A particle in a polyomino of 14 squares with two partitions

· A · · ·
B C D E F
G H I J K
L M · · N

A to N are unit squares. Walls of zero thickness stand between E and F and between L and M. Bound the lowest eigenvalue λ of the continuum −∇² in the lettered region, with ψ = 0 on its walls. How much does λ rise when one square is removed?

Bounds, including those on each rise, are rounded outwards (lower ones down, upper ones up). Gaps and rises come from the printed bounds.

Enlarging the region lowers λ, so the enclosing 5×4 box gives λ ≥ π²(1/25 + 1/16) ≥ 1.011. Rounding it into a disc of the same area 14 also lowers it (Faber–Krahn), so λ ≥ 2.4048²π/14 ≥ 1.297. Along a wall-to-wall chord of length ℓ, the kinetic energy is at least π²/ℓ² per unit probability. Summed over the axis-parallel chords through a point, 1/ℓ² is 1/25 + 1/16 = 41/400 in H; 1/16 + 1/16 = 1/8 in C; 1/25 + 1/9 = 34/225 in G and K; 1/16 + 1/9 = 25/144 in B; 1/25 + 1/4 = 29/100 in I and J; 1/16 + 1/4 = 5/16 in D and E; and no less in A, F, L, M and N. So λ ≥ 41π²/400 ≥ 1.011.

The inscribed 4×2 rectangle BCDEGHIJ gives λ ≤ 5π²/16 ≤ 3.085. A better trial state mixes the normalized ground states of three rectangles, each extended by zero: u₁ on BCDEGHIJ (4×2, level 3.085), u₂ on ACHM (1×4, level 10.49) and u₃ on BGL (1×3, level 10.97). Where they overlap, (∫uᵢuⱼ, ∫∇uᵢ·∇uⱼ) is (0.491, 0.607) for u₁u₂; (0.194, 0.334) for u₁u₃. These are rounded to the safe side, and ψ = 20u₁ + 2u₂ + u₃ has ∫ψ² ≥ 452.04 and ∫|∇ψ|² ≤ 1348.85, so λ ≤ 2.984.

Hersch's method gives each shared edge its own number p, and adds p∫ψ² over that edge to the energy on one side and −p∫ψ² on the other, which changes nothing in total. Each square then separates into intervals with these Robin coefficients at their ends (∞ at walls), and λ is at least the lowest square's level. The table gives each interval's two coefficients and its ground state, with rounded constants and coordinates measured within the square, and adds up the exact levels, each rounded down.

square | x ends: ground state | y ends: ground state | level ≥
A | (∞, ∞): sin(πx) | (−2.74, ∞): sinh(2.72(1−y)) | 9.869 − 7.378 = 2.491
B | (∞, −0.94): sin(0.422x) | (−0.09, ∞): sin(1.51(1−y)) | 0.177 + 2.284 = 2.461
C | (0.94, 0.45): cos(1.10x − 0.71) | (−0.07, 2.74): sin(1.12(1−y) + 0.39) | 1.204 + 1.255 = 2.459
D | (−0.45, 0.8): sinh(0.0946(1−x) + 0.12) | (0, ∞): cos(πy/2) | −0.009 + 2.467 = 2.458
E | (−0.8, ∞): sin(0.759(1−x)) | (−0.27, ∞): sin(1.38(1−y)) | 0.576 + 1.896 = 2.472
F | (∞, ∞): sin(πx) | (−2.74, ∞): sinh(2.72(1−y)) | 9.869 − 7.378 = 2.491
G | (∞, −0.65): sin(0.990x) | (2.74, 0.09): sin(1.22y + 0.42) | 0.979 + 1.498 = 2.477
H | (0.65, 0.45): cos(1.00x − 0.58) | (2.74, 0.07): sin(1.21y + 0.42) | 0.999 + 1.468 = 2.467
I | (−0.45, 0.83): sin(0.0760(1−x) + 0.091) | (∞, 0): sin(πy/2) | 0.005 + 2.467 = 2.472
J | (−0.83, 1.37): sinh(0.713(1−x) + 0.58) | (∞, 0.27): sin(1.73y) | −0.509 + 2.978 = 2.469
K | (−1.37, ∞): sinh(1.09(1−x)) | (2.74, 2.74): cos(1.92y − 0.96) | −1.196 + 3.684 = 2.488
L | (∞, ∞): sin(πx) | (∞, −2.74): sinh(2.72y) | 9.869 − 7.378 = 2.491
M | (∞, ∞): sin(πx) | (∞, −2.74): sinh(2.72y) | 9.869 − 7.378 = 2.491
N | (∞, ∞): sin(πx) | (∞, −2.74): sinh(2.72y) | 9.869 − 7.378 = 2.491

Hence λ ≥ 2.458, set by D. Subdividing tightens this. Each row below uses the optimal p on its grid for the lower bound, and Rayleigh–Ritz with piecewise biquadratic functions for the upper one. Graded parts grow as 1:3:5:… from both ends.

parts per side | numbers p | functions | lower | upper | gap/upper | time
1 | 16 | 33 | 2.466 | 2.719 | 9.3% | 8 ms
2 equal | 88 | 177 | 2.508 | 2.679 | 6.4% | 20 ms
4 equal | 400 | 801 | 2.570 | 2.660 | 3.4% | 40 ms
8 equal | 1696 | 3393 | 2.607 | 2.652 | 1.7% | 0.1 s
8 graded | 1696 | 3393 | 2.627 | 2.647 | 0.76% | 0.2 s
16 graded | 6976 | 13953 | 2.6394 | 2.6453 | 0.22% | 0.9 s

The certificate's 2.458 closes 86% of the gap between Faber–Krahn's 1.297 and the upper bound 2.6453.

Removing a square can only raise λ. The same method encloses the new level, here for seven of the squares, favouring the well-occupied ones, beside the (uncertified) probability that each held before. Rises are measured from [2.6394, 2.6453].

removed | probability | lower | upper | rise
A | 0.6% | 2.802 | 2.810 | 5.9% to 6.5%
B | 5.4% | 3.208 | 3.218 | 21% to 22%
C, which cuts off A | 24% | 4.389 | 4.405 | 65% to 67%
D | 15% | 3.935 | 3.956 | 48% to 50%
E | 2.8% | 2.895 | 2.908 | 9.4% to 11%
H, which cuts off M | 25% | 4.396 | 4.412 | 66% to 68%
I | 16% | 3.968 | 3.988 | 50% to 52%